The low levels of an electron and 6 charges in a centred square pyramid

Nucleus 1 (charge 6) is at (0,0,0); nuclei 2–5 (charge 0.25) are at height z = 0, 3 from the z axis, at azimuths 0°, 90°, 180° and 270°; nucleus 6 (charge 0.25) is at (0,0,3). They are held fixed. An electron in ℝ³, at distances r₁, …, r₆ from them, has H = −½Δ − 6/r₁ − 0.25/r₂ − … − 0.25/r₆ in atomic units. Which levels lie below −2, and in what order?

Bounds are rounded outwards (lower ones down, upper ones up). Gaps come from the printed bounds.

The point group C₄v makes the sites within {2–5} equivalent. Its 5 symmetry sectors are named here by a function that belongs to each, about the centroid, (s) being the invariant one and φ the azimuth; (x,y) is 2-fold. The second level of (s) is called 2(s). One s orbital on each of the 6 sites spans 3×(s), (x,y) and (x²−y²), and the 18 p orbitals span 4×(s), 5×(x,y), (xy), 2×(x²−y²) and (sin 4φ).

Charge 6 alone has shells at −18, −9/2 and −2, and the others add −0.417 at its site. First-order perturbation theory within each shell is uncertified, and its states, described in brackets, needn't resemble the true ones. Matched to each sector's levels by rank, it puts 1(s) (1s) near −18.42, 2(s) (mostly 2s) near −4.929, 1(x,y) (2p) near −4.918, 3(s) (mostly 2p) near −4.901, 4(s) (an n = 3 hybrid) near −2.442, 1(x²−y²) (3d) near −2.438, 2(x,y) (mostly 3p) near −2.428, 5(s) (mostly 3s) near −2.427, 1(xy) (3d) near −2.412, 3(x,y) (mostly 3d) near −2.394 and 6(s) (mostly 3p) near −2.352.

By Birman–Schwinger, the levels below −(2)²/2 are as many as the eigenvalues above 2 of Σ ZᵢPᵢₙ/n, where Zᵢ is site i's charge and Pᵢₙ projects on its shell n of Sturmians (hydrogen orbitals with exponent 2) in the inner product of −½Δ + 2. Past shell N, replacing 1/n by 0 can only lower that count, and by 1/(N+1) only raise it. The larger count is finite once 7.25/(N+1) < 2, from N = 3 on. Interval arithmetic gives these numbers of levels in each sector, and of states in all:
N | (s) | (x,y) | (xy) | (x²−y²) | others | states | time
2 | ≥3 | ≥1 | ≥0 | ≥0 | ≥0 | ≥5 | 8 ms
3 | 6 | 3 | 1 | 1 | 0 | 14 | 30 ms
So exactly 14 states, not counting spin, lie below −2.

Moving the exponent from 2 until a count changes encloses each level E.
level | N=4 (0.2 s) | N=8 (0.5 s) | N=12 (3.6 s) | functions | last gap/(−E)
1(s) | [−19.6, −17.9] | [−18.85, −18.00] | [−18.61, −18.16] | 612 | 2%
2(s) | [−5.30, −4.58] | [−5.07, −4.84] | [−5.00, −4.87] | 612 | 3%
3(s) | [−5.29, −4.51] | [−4.99, −4.75] | [−4.934, −4.843] | 612 | 2%
4(s) | [−2.64, −2.22] | [−2.51, −2.39] | [−2.471, −2.424] | 612 | 2%
5(s) | [−2.61, −2.17] | [−2.468, −2.384] | [−2.447, −2.409] | 612 | 2%
6(s) | [−2.55, −2.08] | [−2.40, −2.28] | [−2.375, −2.324] | 612 | 2%
1(x,y) | [−5.29, −4.53] | [−5.00, −4.75] | [−4.941, −4.865] | 972 | 2%
2(x,y) | [−2.62, −2.21] | [−2.48, −2.36] | [−2.447, −2.404] | 972 | 2%
3(x,y) | [−2.56, −2.11] | [−2.416, −2.332] | [−2.402, −2.375] | 972 | 1%
1(xy) | [−2.57, −2.15] | [−2.428, −2.357] | [−2.416, −2.401] | 444 | 0.6%
1(x²−y²) | [−2.59, −2.15] | [−2.454, −2.388] | [−2.443, −2.429] | 522 | 0.6%
Of 37 pairs of levels in different sectors, these columns order 18, 18 and 26. N = 12 proves 1(s) < (2(s), 1(x,y), 3(s), not fully ordered) < (4(s), 5(s), 2(x,y), 1(x²−y²), 1(xy), 3(x,y), 6(s), not fully ordered).

The counts are also what Lehmann's method needs. If (H−λ)(H+2) is negative on the span of m independent trial functions of a sector, the top m of its counted levels lie above λ. With Ritz's upper bounds, even-tempered s, p, d and f Gaussians of that symmetry give
1(s) in [−18.41727, −18.41664], 2(s) in [−4.92962, −4.92907], 3(s) in [−4.90174, −4.90121], 4(s) in [−2.4460, −2.4441], 5(s) in [−2.4314, −2.4291] and 6(s) in [−2.3562, −2.3538] (231 functions, 12 s);
1(x,y) in [−4.91858, −4.91820], 2(x,y) in [−2.4317, −2.4298] and 3(x,y) in [−2.3980, −2.3957] (216 functions, 22 s);
1(xy) in [−2.4147, −2.4124] (71 functions, 5.7 s);
1(x²−y²) in [−2.4412, −2.4397] (133 functions, 9.2 s).
Taking the better of each pair of bounds, 1(s) < 2(s) < 1(x,y) < 3(s) < 4(s) < 1(x²−y²) < (2(x,y), 5(s), overlapping) < 1(xy) < 3(x,y) < 6(s).

The first excitation, to 2(s), costs between 13.4 and 13.5. Among the pairs of levels in different sectors that the first-order estimate orders, these bounds confirm 36 and reverse none.

With all lengths times 0.5, N = 12 gives 1(s) in [−18.91, −18.72], 2(s) in [−5.393, −5.340], 1(x,y) in [−5.345, −5.328], 3(s) in [−5.280, −5.235], 4(s) in [−2.7682, −2.7638], 1(x²−y²) in [−2.8106, −2.8087], 2(x,y) in [−2.6895, −2.6838], 5(s) in [−2.659, −2.617], 1(xy) in [−2.6987, −2.6968], 3(x,y) in [−2.640, −2.624] and 6(s) in [−2.549, −2.516]. So on the way 4(s) crosses 1(x²−y²), 2(x,y) crosses 1(xy) and 5(s) crosses 1(xy).